An exciton in an anisotropic sheet

The reduced masses along x and y are 1 and 3. In effective atomic units H = ½p_x² + (1/6)p_y² − 1/r. Enclose E, the third level with odd parity under x → −x and odd parity under y → −y, in the 2D continuum.

Bounds are rounded outwards (lower ones down, upper ones up). Gaps and percentages come from the printed numbers.

Lowering every inverse mass to 1/3 leaves a Coulomb level with n = 9/2, so E ≥ −1/(2·(1/3)·4.5²) ≥ −0.07408.

To prove E ≥ ε, show that H − ε has at most two negative eigenvalues. For a share t of the kinetic energy, write H − ε = [t(p² + λ²)/2 − 1/r] + W. The bracket is diagonal in the Sturmians, which are Coulomb functions with the common exponent λ and ⟨1/r⟩ = 1. Its entries are tλn − 1, with n = radial nodes + |m| + ½, so only the first few are negative. W is a sum of squares ‖Xψ‖². Projecting each Xψ on a few Sturmians can only lower it, and leaves a finite matrix (Bazley–Fox).

Take t = 0.33, λ = 0.56 and ε = −0.05175, so that W = 0.335p_x² + (1/600)p_y² + 0.000006. Drop the last term, which is positive. Let c₁ to c₆ be ψ's coefficients on (n, abs(m)) = (5/2, 2), (7/2, 2), (9/2, 2), (9/2, 4), (11/2, 2), (11/2, 4). The bracket is nonnegative on all others, and on these it gives
  −0.538c₁² − 0.3532c₂² − 0.1684c₃² − 0.1684c₄² + 0.0164c₅² + 0.0164c₆².
Projected on n ≤ 9/2, the term in p_x² adds
  0.23031(c₁ + (49√5/275)c₂ − (9√15/275)c₃ − 0.67071c₄ − (3√35/275)c₅ − 0.22357c₆)²
  + 0.25070(c₂ + (4√3/21)c₃ + (√21/147)c₄ − (3√7/49)c₅ − (6√21/49)c₆)²
  + 0.18760(c₃ + (√7/28)c₄ + (√21/7)c₅ + (3√7/28)c₆)²
  + 0.10553(c₄ + (1/3)c₆)²
  + 0.093800(c₅)²
  + 0.093800(c₆)².
The term in p_y² adds
  0.0011458(c₁ + (49√5/275)c₂ − (9√15/275)c₃ + 0.67071c₄ − (3√35/275)c₅ + 0.22357c₆)²
  + 0.0012473(c₂ + (4√3/21)c₃ − 0.031174c₄ − (3√7/49)c₅ + (6√21/49)c₆)²
  + 9.3333e-4(c₃ − (√7/28)c₄ + (√21/7)c₅ − (3√7/28)c₆)²
  + 5.2500e-4(c₄ + (1/3)c₆)²
  + 4.6667e-4(c₅)²
  + 4.6667e-4(c₆)².
The sum has the diagonal −0.307, −0.0645, 0.0513, 0.0437, 0.199, 0.228. Eliminating c₆ down to c₁ gives the pivots 0.228, 0.183, 0.022, −0.069, −0.062, 0.644. With only two negative pivots, E ≥ −0.05175.

Now every square is projected on n ≤ N + 1 and abs(m) ≤ max abs(m) + 1. The upper bound is Rayleigh–Ritz's on n ≤ N, with its own λ, and both are checked in interval arithmetic.
N | max abs(m) | functions | λ | t | lower | upper | gap/binding | seconds, given λ
9/2 | 4 | 4 | 0.55 | 0.32 | −0.0485 | −0.0378 | 0.24 | 0.02
13/2 | 6 | 9 | 0.55 | 0.29 | −0.0453 | −0.0427 | 0.059 | 0.02
17/2 | 8 | 16 | 0.55 | 0.29 | −0.04437 | −0.04387 | 0.011 | 0.02
23/2 | 11 | 30 | 0.55 | 0.29 | −0.044177 | −0.044116 | 0.0014 | 0.02
31/2 | 12 | 54 | 0.8 | 0.13 | −0.0441404 | −0.0441365 | 8.8e-5 | 0.03
43/2 | 14 | 98 | 0.8 | 0.13 | −0.04413889 | −0.044138722 | 3.8e-6 | 0.04
59/2 | 17 | 168 | 1 | 0.088 | −0.0441387608 | −0.0441387538 | 1.6e-7 | 0.06
The binding energy obeys 0.0441387538 ≤ −E ≤ 0.0441387608, and relative gaps use its lower end. The earlier lower bounds fall short of the best upper one by 68% (heaviest mass) and 17% (the worked projection).

At N = 31/2 and ε = −0.0441404, W = 0.435p_x² + (61/600)p_y² + 0.0025404. Without the term in p_x², the bound is −0.123; without p_y², the bound is −0.071.

Keeping only the lowest angular momenta, at N = 31/2 and the same λ, with t searched afresh:
max abs(m) | its weight in ψ at N = 59/2 (uncertified) | lower | upper
2 | 0.6607 | −0.062 | −0.0370
4 | 0.2942 | −0.0474 | −0.0425
6 | 0.0415 | −0.04434 | −0.04392
8 | 0.0033 | −0.044155 | −0.044117
10 | 2.1e-4 | −0.0441415 | −0.0441351

The best Ritz function's moments (uncertified) are ⟨1/r⟩ ≈ 0.0883, ⟨x²⟩ ≈ 111, ⟨y²⟩ ≈ 143, ⟨p_x²⟩ ≈ 0.0429 and ⟨p_y²⟩ ≈ 0.136.

Other levels, bounded the same way:
sector | level | lower | upper | level − E ≥ | ≤
even in x, even in y | 1 | −3.3644 | −3.3629 | −3.3203 | −3.3187
even in x, odd in y | 1 | −0.487475 | −0.487462 | −0.443337 | −0.443323
odd in x, even in y | 1 | −0.282296 | −0.282293 | −0.238158 | −0.238154
odd in x, odd in y | 1 | −0.130922 | −0.130921 | −0.086784 | −0.086782

Varying the mass along y:
mass along y | binding at least | at most
0.9 | 0.023534 | 0.023535
2.1 | 0.036675 | 0.036677
3 | 0.044138 | 0.044139
4.2 | 0.052380 | 0.052381